Relaxation rate of a facilitated spin chain with a softened constraint

In equilibrium the sites of an infinite chain independently hold 0 or 1, with probabilities 1/3 and 2/3. Site i is redrawn at rate 1 if at least one of the sets {i + 1, i + 2} and {i − 2, i − 1, i + 1} holds only 1's, and at rate 1/10 otherwise. Bound the generator's gap Δ.

All bounds are rounded outwards (lower ones down, upper ones up). The percentage width comes from the printed bounds, as does the percentage after “at least”, which is rounded down.

Minus the generator is H = Σhᵢ, where hᵢ = g(1 − average over site i), and the rate g depends on the context, which is written with a dot for that site. Comparison with independent sites gives Δ ≥ 1/10.

On 2 free sites (in parentheses) between fixed ones, the nonzero blocks of H are
00(00,01,10,11)00 (and 5 more with this spectrum): [[4,−2,−2,0], [−1,3,0,−2], [−1,0,3,−2], [0,−1,−1,2]]/30, eigenvalues 0, 1/10 (×2), 1/5
00(00,01,10,11)10 (and 3 more with this spectrum): [[4,−2,−2,0], [−1,21,0,−20], [−1,0,3,−2], [0,−10,−1,11]]/30, characteristic polynomial x(10x − 1)(100x² − 120x + 17), eigenvalues 0, 1/10, (6 − √19)/10, (6 + √19)/10
00(00,01,10,11)11 (and 3 more with this spectrum): [[22,−20,−2,0], [−10,30,0,−20], [−1,0,21,−20], [0,−10,−10,20]]/30, eigenvalues 0, 1/2, 1, 8/5
01(00,01,10,11)10 (and 1 more with this spectrum): [[4,−2,−2,0], [−1,21,0,−20], [−1,0,21,−20], [0,−10,−10,20]]/30, characteristic polynomial x(10x − 7)(10x² − 15x + 2), eigenvalues 0, (15 − √145)/20, 7/10, (15 + √145)/20

On 3 free sites, the slowest blocks of H are
00(000,001,010,011,100,101,110,111)00 (and 3 more with this spectrum): [[6,−2,−2,0,−2,0,0,0], [−1,5,0,−2,0,−2,0,0], [−1,0,5,−2,0,0,−2,0], [0,−1,−1,22,0,0,0,−20], [−1,0,0,0,5,−2,−2,0], [0,−1,0,0,−1,4,0,−2], [0,0,−1,0,−1,0,4,−2], [0,0,0,−10,0,−1,−1,12]]/30, characteristic polynomial x(10x − 1)²(5x − 1)²(250x³ − 375x² + 125x − 11), eigenvalues 0, 1/10 (×2), 0.145, 1/5 (×2), 0.283, …
01(000,001,010,011,100,101,110,111)00 (and 1 more with this spectrum): [[6,−2,−2,0,−2,0,0,0], [−1,5,0,−2,0,−2,0,0], [−1,0,5,−2,0,0,−2,0], [0,−1,−1,22,0,0,0,−20], [−1,0,0,0,5,−2,−2,0], [0,−1,0,0,−1,22,0,−20], [0,0,−1,0,−1,0,4,−2], [0,0,0,−10,0,−10,−1,21]]/30, characteristic polynomial x(10x − 1)(5x − 1)(50x² − 45x + 6)(500x³ − 900x² + 305x − 26), eigenvalues 0, 1/10, 0.135, (9 − √33)/20, 1/5, …

Upper bounds. A test function Σₓe^(ikx)uₓ gives Δ ≤ f/S, its Dirichlet form over its variance, per site. Below, [w] is 1 where the string w occurs and 0 elsewhere. For u = [00] at k = 0, f sums probability × rate × |change|² over one direction of each move that contributes: 0(1→0)0 2/27 × 1/30 × 4; 0(1→0)10 4/81 × 1/30 × 1; 0(1→0)11 8/81 × 1/3 × 1; 1(1→0)0 4/27 × 1/30 × 1. S is the Fourier sum of the covariances at all distances, and both come from unrounded values. The best few distinct bounds from each length of string, with k the best multiple of π/2 or π/3 for each u:
u | mean | covariance at distance 0, 1, … | k | S | f | Δ ≤
[0] | 1/3 | 2/9 | 0 | 2/9 | 53/405 | 53/90
[00] | 1/9 | 8/81, 2/81 | 0 | 4/27 | 4/81 | 1/3
[10] | 2/9 | 14/81, −4/81 | π | 22/81 | 1/9 | 9/22
[000] | 1/27 | 26/729, 8/729, 2/729 | 0 | 46/729 | 77/3645 | 77/230
[100] | 2/27 | 50/729, −4/729, −4/729 | π/2 | 58/729 | 121/3645 | 121/290
[0000] | 1/81 | 80/6561, 26/6561, 8/6561, 2/6561 | 0 | 152/6561 | 284/32805 | 71/190
[00000] | 1/243 | 242/59049, 80/59049, 26/59049, 8/59049, … | 0 | 158/19683 | 0.00343 | 0.428
[000000] | 1/729 | 0.00137, 0.000455, 80/531441, 26/531441, … | 0 | 0.00272 | 0.00133 | 0.489
Optimizing u on 2, 3, 7, 9 sites (2, 4, 64, 256 parameters, 0.5 s) gives Δ ≤ 0.331, 0.290, 0.2372, 0.2353 at k = 0.

Lower bounds. Let εₘ be the least nonzero level of m consecutive terms with the worst fixed boundary. Terms more than 2 apart commute, so their products are ≥ 0, and ‖h‖ ≤ 1. Squaring the block and adding its translates, as Knabe did, then gives Δ ≥ (mεₘ − 2²)/(m − 2), which no length below makes positive. More flexibly, a semidefinite program makes Σᵢⱼhᵢhⱼ/(m − |i − j|) − γΣhᵢ/m + Y⊗1 − 1⊗Y ≥ 0 on the block, where Y acts on the excited states of m − 1 terms, within each class of strings that they connect. Over all translates Y cancels and only distant products are missing, so H² ≥ γH and Δ ≥ γ.
m | largest matrix | εₘ ≥ | that boundary | unknowns in Y | γ | seconds
3 | 8 | 1/10 | 00…00 | 96 | 0.0822 | 0.09
4 | 16 | 1/10 | 00…00 | 448 | 0.178 | 0.2
5 | 32 | 1/10 | 00…00 | 1920 | 0.216 | 2
6 | 64 | 1/10 | 00…00 | 7936 | 0.2273 | 72
7 | 128 | 0.099999 | 00…00 | – | not run | 0.2
8 | 256 | 0.099999 | 00…00 | – | not run | 0.6

What mattered at m = 5. Each version of that inequality is limited by a worst block state (uncertified), whose products at distance 0, 1, … add up to about the best γ, in units of its energy. With Y = 0 it has ≈0, ≈0, ≈0, ≈0, 100% of its energy on successive terms (averaged over degenerate states), whereas Y forces equal shares.
version | % of its energy in the leading contexts | products by distance | γ
Y = 0 | 11·00: 22, 11·01: 22, 01·00: 11, 01·01: 11, the rest: 34 | 0.1000, ≈0, ≈0, ≈0, ≈0 | 0.0999
no products beyond distance 2 | 00·10: 13, 01·00: 10, 01·10: 9, 01·11: 9, the rest: 59 | 0.363, −0.095, −0.122 | 0.146
full | 00·10: 14, 00·11: 13, 01·00: 11, 01·10: 8, the rest: 54 | 0.359, −0.096, −0.098, 0.031, 0.021 | 0.216

So 0.2273 ≤ Δ ≤ 0.2353, a width of 3.4% of the upper bound. The level ε₈ ≤ 0.100001, with ≈0, ≈0, ≈0, ≈0, ≈0, ≈0, ≈0, 100% of its energy on successive terms (averaged over its degenerate states), lies at least 56% below Δ: the ends put it inside the bulk gap.